Bazley's bounds for two particles in a three-dimensional trap, with Lorentzian repulsion

Two particles in ℝ³ have H = ½(p₁² + p₂² + r₁² + r₂²) + V in oscillator units, with V = 50/(4 + r²) at distance r. E is the lowest level with relative angular momentum 4 (as for bosons) and an unexcited centre of mass.

Bounds are rounded outwards (lower ones down, upper ones up). Gaps come from the printed numbers.

Write the state as f(r) times the free r⁴ exp(−r²/4). On f, H = 7 + K + V, and means ⟨…⟩ have the weight r¹⁰ exp(−r²/2). Here Krᵏ = k rᵏ − k(k + 9) rᵏ⁻², so Kr² = −22 + 2r² and Kr⁴ = −52r² + 4r⁴. ⟨Krᵏ⟩ = 0 gives ⟨r²⟩ = 11, ⟨r⁴⟩ = 143, ⟨r⁶⟩ = 2145, ⟨r⁸⟩ = 36465 and ⟨r¹⁰⟩ = 692835.

K has eigenfunctions f₀ = 1, f₁ = 1 − (1/11)r² and f₂ = 1 − (2/11)r² + (1/143)r⁴, at 0, 2 and 4, and ⟨f₁²⟩ = ⟨1 − (2/11)r² + (1/121)r⁴⟩ = 1 − 2 + 13/11 = 2/11 and ⟨f₂²⟩ = ⟨1 − (4/11)r² + (74/1573)r⁴ − (4/1573)r⁶ + (1/20449)r⁸⟩ = 1 − 4 + 74/11 − 60/11 + 255/143 = 8/143. If P projects on the first n, Schwarz's inequality gives Bazley's V ≥ P(PV⁻¹P)⁻¹P. K plus this smaller operator is an n × n matrix with all other levels untouched, so its levels are lower bounds. V⁻¹ = (4 + r²)/50 needs
⟨f₀|4 + r²|f₀⟩ = ⟨4 + r²⟩ = 4 + 11 = 15
⟨f₀|4 + r²|f₁⟩ = ⟨4 + (7/11)r² − (1/11)r⁴⟩ = 4 + 7 − 13 = −2
⟨f₁|4 + r²|f₁⟩ = ⟨4 + (3/11)r² − (18/121)r⁴ + (1/121)r⁶⟩ = 4 + 3 − 234/11 + 195/11 = 38/11
⟨f₀|4 + r²|f₂⟩ = ⟨4 + (3/11)r² − (2/13)r⁴ + (1/143)r⁶⟩ = 4 + 3 − 22 + 15 = 0
⟨f₁|4 + r²|f₂⟩ = ⟨4 − (1/11)r² − (281/1573)r⁴ + (3/143)r⁶ − (1/1573)r⁸⟩ = 4 − 1 − 281/11 + 45 − 255/11 = −8/11
⟨f₂|4 + r²|f₂⟩ = ⟨4 − (5/11)r² − (276/1573)r⁴ + (58/1573)r⁶ − (48/20449)r⁸ + (1/20449)r¹⁰⟩ = 184/143.
Normalized, V⁻¹ ≈ [[0.3000, −0.09381, 0], [−0.09381, 0.3800, −0.1442], [0, −0.1442, 0.4600]], which is inverted before rounding.
n = 1 gives the level 50/15 ≈ 3.333, but f₁ stays at 2, so only E − 7 ≥ 2.
For n = 2, inverting and adding K gives [[3.612, 0.892], [0.892, 4.852]], with lowest eigenvalue 4.232 − √(0.62² + 0.892²) ≈ 3.146 < 4, so E − 7 ≥ 3.145.
For n = 3, inverting and adding K gives [[3.6534, 1.0237, 0.3210], [1.0237, 5.2739, 1.0264], [0.3210, 1.0264, 6.4957]], with lowest eigenvalue 3.150 < 6, so E − 7 ≥ 3.149.

Rayleigh–Ritz in the same functions gives upper bounds. Here are the bounds on E − 7, with gaps relative to V's shift of this level, about 3.15.
n | lower | upper | gap
1 | 2.000 | 3.665 | 53%
2 | 3.145 | 3.161 | 0.51%
4 | 3.149617 | 3.149632 | 0.00048%
8 | 3.149626248 | 3.149626265 | 5.4×10⁻⁷%
16 | 3.14962626166 | 3.14962626167 | 3.2×10⁻¹⁰%
Altogether 10.14962626166 ≤ E ≤ 10.14962626167.